Free energy of a lattice gas with plaquette interactions

Each site of the infinite square lattice is empty (0) or occupied (1). Every 2×2 block has Boltzmann weight 2 with no particle, just a pair along y or just a diagonal pair; 1 with one particle, just a pair along x or four particles; and is otherwise forbidden. Bound κ = lim Z^(1/N), where Z sums these weights on a rectangle of N sites with free boundaries. The free energy per site is −kT ln κ.

Bounds are rounded outwards (lower ones down, upper ones up). Gaps and percentages come from the printed numbers.

Let λₙ and μₙ be the growth factors of Z per row on an open strip and on a cylinder, with rows of n sites along y. Building Z column by column instead uses a matrix S that is symmetric, because the weights are mirror symmetric. It is also positive semidefinite, by Schur's product theorem, since the matrix of weights between the left and right sides of a plaquette is. Rayleigh's principle for S, with half of a strip as trial vector, gives κ^(n−m) ≥ λₙ/λₘ for any m < n, and tr Sⁿ gives κⁿ ≤ μₙ (Calkin–Wilf).

Each growth factor is the top eigenvalue of a transfer matrix T. Rows equivalent under spatial symmetry form one class. Entry (i, j) sums the weights of all rows of class j that can follow one of class i. Rows that are forbidden, or that nothing can follow, are left out.

Strip of 1, on 0, 1: T = [1 1; 1 1], so λ₁ = 2.
Strip of 2, on 00, 01, 11: T = [2 2 2; 1 3 0; 2 0 1] has the characteristic factor x³ − 6x² + 5x + 8, so λ₂ ≈ 4.4893.
Cylinder of 2, joined both ways round, on 00, 01, 11: T = [4 2 4; 1 5 0; 4 0 1] has the characteristic factor x³ − 10x² + 11x + 62, so μ₂ ≈ 7.3618.
Strip of 3, on 000, 001, 010, 011, 101, 111: T = [4 4 1 4 1 4; 2 3 2 4 1 0; 1 4 1 0 4 0; 2 4 0 1 0 0; 1 2 4 0 1 0; 4 0 0 0 0 1] maps (50, 33, 27, 23, 22, 20) to (553, 367, 297, 255, 246, 220), so 297/27 ≤ λ₃ ≤ 246/22. Numerically, λ₃ ≈ 11.081.
Cylinder of 3, on 000, 001, 011, 111: T = [8 6 6 8; 2 6 8 0; 2 8 1 0; 8 0 0 1] maps (20, 9, 7, 10) to (336, 150, 119, 170), so 150/9 ≤ μ₃ ≤ 170/10. Numerically, μ₃ ≈ 16.820.
Strip of 4, on 0000, 0001, 0010, 0011, 0101, 0110, 0111, 1001, 1011, 1111: T = [8 8 4 8 2 2 8 2 4 8; 4 6 5 2 3 4 8 2 2 0; 2 5 4 4 5 0 0 2 8 0; 4 2 4 10 0 0 0 0 1 0; 1 3 5 0 9 0 0 2 0 0; 2 8 0 0 0 1 0 8 0 0; 4 8 0 0 0 0 1 0 0 0; 2 4 4 0 4 8 0 2 0 0; 2 2 8 1 0 0 0 0 1 0; 8 0 0 0 0 0 0 0 0 1] maps (57, 38, 29, 25, 20, 23, 20, 25, 17, 17) to (1576, 1047, 806, 687, 546, 641, 552, 696, 464, 473), so 464/17 ≤ λ₄ ≤ 641/23. Numerically, λ₄ ≈ 27.612.
Cylinder of 4, on 0000, 0001, 0011, 0101, 0111, 1111: T = [16 16 16 2 16 16; 4 13 8 5 16 0; 4 8 18 0 0 0; 1 10 0 17 0 0; 4 16 0 0 1 0; 16 0 0 0 0 1] maps (59, 27, 20, 14, 17, 24) to (2380, 1089, 812, 567, 685, 968), so 685/17 ≤ μ₄ ≤ 812/20. Numerically, μ₄ ≈ 40.380.
Cylinder of 5, on 00000, 00001, 00011, 00101, 00111, 01011, 01111, 11111: T = [32 40 40 10 40 10 40 32; 8 28 18 16 16 18 32 0; 8 18 20 8 32 1 0 0; 2 16 8 22 0 32 0 0; 8 16 32 0 2 0 0 0; 2 18 1 32 0 1 0 0; 8 32 0 0 0 0 1 0; 32 0 0 0 0 0 0 1] maps (43, 20, 15, 10, 12, 8, 10, 14) to (4284, 1990, 1476, 1002, 1168, 789, 994, 1390), so 1168/12 ≤ μ₅ ≤ 1002/10. Numerically, μ₅ ≈ 99.149.
Cylinder of 6, on 000000, 000001, 000011, 000101, 000111, 001001, 001011, 001111, 010101, 010111, 011011, 011111, 111111: T = [64 96 96 24 96 12 48 96 2 24 12 96 64; 16 60 40 33 36 12 56 32 5 36 16 64 0; 16 40 44 8 32 16 36 64 0 0 2 0 0; 4 33 8 42 16 12 40 0 17 64 0 0 0; 16 36 32 16 68 0 0 0 0 1 0 0 0; 4 24 32 24 0 12 64 0 8 0 64 0 0; 4 28 18 20 0 16 68 0 0 0 0 0 0; 16 32 64 0 0 0 0 2 0 0 0 0 0; 1 15 0 51 0 12 0 0 65 0 0 0 0; 4 36 0 64 1 0 0 0 0 1 0 0 0; 4 32 4 0 0 64 0 0 0 0 1 0 0; 16 64 0 0 0 0 0 0 0 0 0 1 0; 64 0 0 0 0 0 0 0 0 0 0 0 1] maps (46, 22, 16, 11, 12, 11, 8, 10, 6, 7, 7, 9, 12) to (11380, 5361, 3910, 2694, 3039, 2628, 2028, 2484, 1459, 1699, 1663, 2153, 2956), so 1663/7 ≤ μ₆ ≤ 2028/8. Numerically, μ₆ ≈ 245.91.

Each eigenvalue lies between a Rayleigh quotient and the largest ratio (Tv)ᵢ/vᵢ of a positive vector (Collatz–Wielandt), and what follows uses those enclosures unrounded, or the exact values. The table skips some odd n, takes the best m, and gives the least gap so far in ln κ over the estimated entropy, Δ ≈ 0.437 per site.
n | m | κ ≥ | κ ≤ | gap/Δ | time
2 | 1 | 2.2446 | 2.7133 | 43% | <0.01 s
3 | 2 | 2.4683 | 2.5622 | 8.5% | <0.01 s
4 | 3 | 2.4918 | 2.5209 | 2.7% | <0.01 s
5 | 4 | 2.4969 | 2.5076 | 0.98% | <0.01 s
6 | 5 | 2.4988 | 2.5031 | 0.39% | <0.01 s
8 | 7 | 2.49995 | 2.50070 | 0.069% | <0.01 s
10 | 9 | 2.50020 | 2.50035 | 0.014% | 0.01 s
12 | 11 | 2.500254 | 2.500284 | 0.0027% | 0.04 s
14 | 13 | 2.5002672 | 2.5002731 | 0.00054% | 0.2 s
16 | 15 | 2.5002700 | 2.5002713 | 0.00012% | 0.8 s

In ln κ, the row n = 4 lies 0.78% of Δ below the best lower bound and 1.9% above the best upper one, whereas the naive λ₄^(1/4) = 2.292 lies 20% below the lower. Strips and cylinders with rows along x give 2.50021 ≤ κ ≤ 2.50045 up to n = 10.

Altogether 0.91639872 ≤ ln κ ≤ 0.91639925. Averaging each interaction independently, like Pauling, gives κ ≈ 2 × 17/16 = 2.1250, whose logarithm lies 37% of Δ below the lower bound.